A one-dimensional cluster A₂B₂C with contact forces

The real line holds two bosons A of mass 1, two bosons B of mass 5 and one particle C of mass 1. H = Σpᵢ²/2mᵢ + Σgᵢⱼδ(xᵢ − xⱼ) over ten pairs (ħ = 1), where g(AA) = −2, g(AB) = −2, g(AC) = −2, g(BB) = −1 and g(BC) = −1. Is A₂B₂C stable, and where is the bottom E of its spectrum?

Decimal bounds, including those on the margin of stability, are rounded outwards (lower ones down, upper ones up). Percentages come from the printed bounds.

A pair of reduced mass μ has the cusp exp(−κ|x|), with κ = −μg: κ(AA) = 2 × 1/2 = 1, κ(AB) = 2 × 5/6 = 5/3, κ(AC) = 2 × 1/2 = 1, κ(BB) = 1 × 5/2 = 5/2 and κ(BC) = 1 × 5/6 = 5/6. So A₂ is bound at −½ × 1 × 2 = −1, AB is bound at −½ × 5/3 × 2 = −5/3, AC is bound at −½ × 1 × 2 = −1, B₂ is bound at −½ × 5/2 × 1 = −5/4 and BC is bound at −½ × 5/6 × 1 = −5/12.

Hall–Post: the internal kinetic energy is the sum of the pairs' relative ones with weights (mᵢ + mⱼ)/13, and each weight divides that pair's energy. That gives E ≥ −1/(2/13) − 4 × (5/3)/(6/13) − 2 × 1/(2/13) − (5/4)/(10/13) − 2 × (5/12)/(6/13) = −299/8 = −37.3750.

Barta: E is at least the least Hψ/ψ of any positive ψ. The product ψ of the ten cusps cancels every δ, and decays in each gap at the rate a = Σκ of the pairs spanning it. With vᵢ = −∂ᵢ ln ψ/mᵢ, the 16 orderings up to reflection have
ordering | a | v | Hψ/ψ = −Σ½mv² | probability, rounded to sum to 1
AABBC | 16/3, 26/3, 26/3, 11/3 | −16/3, −10/3, 0, 1, 11/3 | −29 | 0.0868
AABCB | 16/3, 26/3, 26/3, 20/3 | −16/3, −10/3, 0, 2, 4/3 | −236/9 | 0.0477
AACBB | 16/3, 26/3, 25/3, 20/3 | −16/3, −10/3, 1/3, 1/3, 4/3 | −221/9 | 0.0496
ABABC | 16/3, 26/3, 26/3, 11/3 | −16/3, −2/3, 0, 1, 11/3 | −221/9 | 0.0868
ABACB | 16/3, 26/3, 26/3, 20/3 | −16/3, −2/3, 0, 2, 4/3 | −196/9 | 0.0477
ABBAC | 16/3, 26/3, 7, 11/3 | −16/3, −2/3, 1/3, 10/3, 11/3 | −251/9 | 0.1074
ABBCA | 16/3, 26/3, 7, 16/3 | −16/3, −2/3, 1/3, 5/3, 16/3 | −281/9 | 0.0739
ABCAB | 16/3, 26/3, 26/3, 20/3 | −16/3, −2/3, 0, 2, 4/3 | −196/9 | 0.0477
ABCBA | 16/3, 26/3, 26/3, 16/3 | −16/3, −2/3, 0, 2/3, 16/3 | −92/3 | 0.0298
ACABB | 16/3, 7, 25/3, 20/3 | −16/3, −5/3, −4/3, 1/3, 4/3 | −191/9 | 0.0615
ACBAB | 16/3, 7, 26/3, 20/3 | −16/3, −5/3, −1/3, 2, 4/3 | −67/3 | 0.0591
BAABC | 20/3, 26/3, 26/3, 11/3 | −4/3, −2, 0, 1, 11/3 | −47/3 | 0.0694
BAACB | 20/3, 26/3, 26/3, 20/3 | −4/3, −2, 0, 2, 4/3 | −116/9 | 0.0382
BABAC | 20/3, 26/3, 7, 11/3 | −4/3, −2, 1/3, 10/3, 11/3 | −19 | 0.0859
BACAB | 20/3, 26/3, 26/3, 20/3 | −4/3, −2, 0, 2, 4/3 | −116/9 | 0.0191
BBAAC | 20/3, 25/3, 7, 11/3 | −4/3, −1/3, 4/3, 10/3, 11/3 | −161/9 | 0.0894
The least value, in ABBCA, proves E ≥ −281/9 ≥ −31.2223. The probabilities go as 1/Πa, halved for ABCBA and BACAB with no separate mirror image, and averaging with their unrounded values gives E ≤ −23.0937.

The v need not be a gradient. Squaring ∂ᵢ + mᵢvᵢ proves E ≥ −max Σ½mv² whenever the separation speeds of two neighbours, before and after their exchange, add up to at least −2g: 4 for AA, 4 for AB, 4 for AC, 2 for BB and 2 for BC. The optimum rounds to this, with v reversed and negated in mirror images.
ordering | v | Σ½mv²
AABBC | −4.94, −2.94, −0.03, 0.97, 3.14 | 23.8079
AABCB | −5.04, −3.04, −0.13, 1.6, 1.43 | 23.7561
AACBB | −5.25, −3.25, 0.07, 0.34, 1.34 | 23.84295
ABABC | −4.75, −1, 0.09, 1.22, 3.54 | 23.7721
ABACB | −4.86, −1.09, 0, 1.99, 1.67 | 23.73235
ABBAC | −4.46, −0.75, 0.25, 3.12, 3.86 | 23.8253
ABBCA | −4.44, −0.69, 0.31, 1.51, 4.77 | 23.8038
ABCAB | −4.85, −1.04, −0.47, 1.54, 1.8 | 23.8615
ABCBA | −4.54, −0.8, 0, 0.8, 4.54 | 23.8116
ACABB | −5.36, −2.29, −1.61, 0.42, 1.42 | 23.7649
ACBAB | −5.1, −1.97, −0.54, 1.43, 1.68 | 23.7529
BAABC | −1.95, −1.7, 0.3, 1.44, 3.91 | 23.8243
BAACB | −2.04, −1.81, 0.19, 2.36, 1.89 | 23.77515
BABAC | −1.74, −1.45, 0.5, 3.36, 4.23 | 23.8365
BACAB | −2.02, −1.83, 0, 1.83, 2.02 | 23.7509
BBAAC | −1.47, −0.47, 1.58, 3.58, 4.51 | 23.78095
In ABBAC, for instance, AB has 3.71 + 0.29 = 4 with BABAC, BB has 2 × 1 = 2, BA has 2.87 + 1.13 = 4 with ABABC and AC has 0.74 + 3.26 = 4 with ABBCA. Hence E ≥ −23.8615.

For an upper bound, let the rate in a gap depend freely on the two groups that it separates: a = 4.9 for A–AB₂C, 7.7 for B–A₂BC, 3.8 for C–A₂B₂, 8.2 for A₂–B₂C, 9.3 for AB–ABC, 7 for AC–AB₂, 8.7 for B₂–A₂C and 9.3 for BC–A₂B.
ordering | probability, rounded to sum to 1 | v | Σ½mv² | contacts Σga
AABBC | 0.1009 | −4.9, −3.3, −0.22, 1.1, 3.8 | 27.82 | −9.8 − 16.4 − 9.3 − 3.8 = −39.3
AABCB | 0.0498 | −4.9, −3.3, −0.22, 1.6, 1.54 | 24.78 | −9.8 − 16.4 − 9.3 − 7.7 = −43.2
AACBB | 0.0532 | −4.9, −3.3, −0.5, 0.2, 1.54 | 23.60 | −9.8 − 16.4 − 8.7 − 7.7 = −42.6
ABABC | 0.0890 | −4.9, −0.88, 0, 1.1, 3.8 | 24.19 | −9.8 − 18.6 − 18.6 − 3.8 = −50.8
ABACB | 0.0439 | −4.9, −0.88, 0, 1.6, 1.54 | 21.15 | −9.8 − 18.6 − 18.6 − 7.7 = −54.7
ABBAC | 0.1182 | −4.9, −0.88, 0.46, 3.2, 3.8 | 26.81 | −9.8 − 9.3 − 14 − 7.6 = −40.7
ABBCA | 0.0917 | −4.9, −0.88, 0.46, 2.1, 4.9 | 28.68 | −9.8 − 9.3 − 7 − 9.8 = −35.9
ABCAB | 0.0439 | −4.9, −0.88, 0, 1.6, 1.54 | 21.15 | −9.8 − 9.3 − 18.6 − 15.4 = −53.1
ABCBA | 0.0345 | −4.9, −0.88, 0, 0.88, 4.9 | 27.88 | −9.8 − 9.3 − 9.3 − 9.8 = −38.2
ACABB | 0.0624 | −4.9, −2.1, −1.7, 0.2, 1.54 | 21.68 | −9.8 − 14 − 17.4 − 7.7 = −48.9
ACBAB | 0.0583 | −4.9, −2.1, −0.46, 1.6, 1.54 | 21.95 | −9.8 − 7 − 18.6 − 15.4 = −50.8
BAABC | 0.0566 | −1.54, −1.6, 0, 1.1, 3.8 | 17.45 | −15.4 − 18.6 − 18.6 − 3.8 = −56.4
BAACB | 0.0280 | −1.54, −1.6, 0, 1.6, 1.54 | 14.42 | −15.4 − 18.6 − 18.6 − 7.7 = −60.3
BABAC | 0.0752 | −1.54, −1.6, 0.46, 3.2, 3.8 | 20.08 | −15.4 − 18.6 − 14 − 7.6 = −55.6
BACAB | 0.0140 | −1.54, −1.6, 0, 1.6, 1.54 | 14.42 | −15.4 − 18.6 − 18.6 − 15.4 = −68
BBAAC | 0.0804 | −1.54, −0.2, 1.7, 3.2, 3.8 | 19.81 | −7.7 − 17.4 − 14 − 7.6 = −46.7
The unrounded entries give E ≤ −23.4417, and sums of 3, 8 and 24 such functions, with identical particles told apart and then symmetrized, give −23.4736, −23.5407 and −23.5743 (4.3 s).

Against E ≤ −23.5743, relative gaps are 59% for Hall–Post, 32% for Barta and 0.95% for the unrounded v, whose bound is −23.7988 (50 ms). Uncertified, the optimum's multipliers (and the trial state) give probability 0.131 (0.124) to ABBAC, 0.117 (0.108) to AABBC and 0.106 (0.096) to ABBCA, the trial state's three likeliest orderings, while ⟨δ⟩ is 2.44 (2.39) for AA, 3.12 (3.07) for AB, 2.20 (2.16) for AC, 4.15 (4.30) for BB and 2.40 (2.42) for BC.

The same bound on the fragments gives thresholds of at least −15.4742 for C + A₂B₂, at least −11.1938 for B + A₂BC, at least −10.7525 for A + AB₂C, at least −7.4064 for AC + AB₂, at least −6.2155 for BC + A₂B, at least −5.7265 for AB + ABC, −21/4 for B₂ + A₂C and at least −3.6724 for A₂ + B₂C. So A₂B₂C is stable, by at least 8.1001, or about 34% of |E|.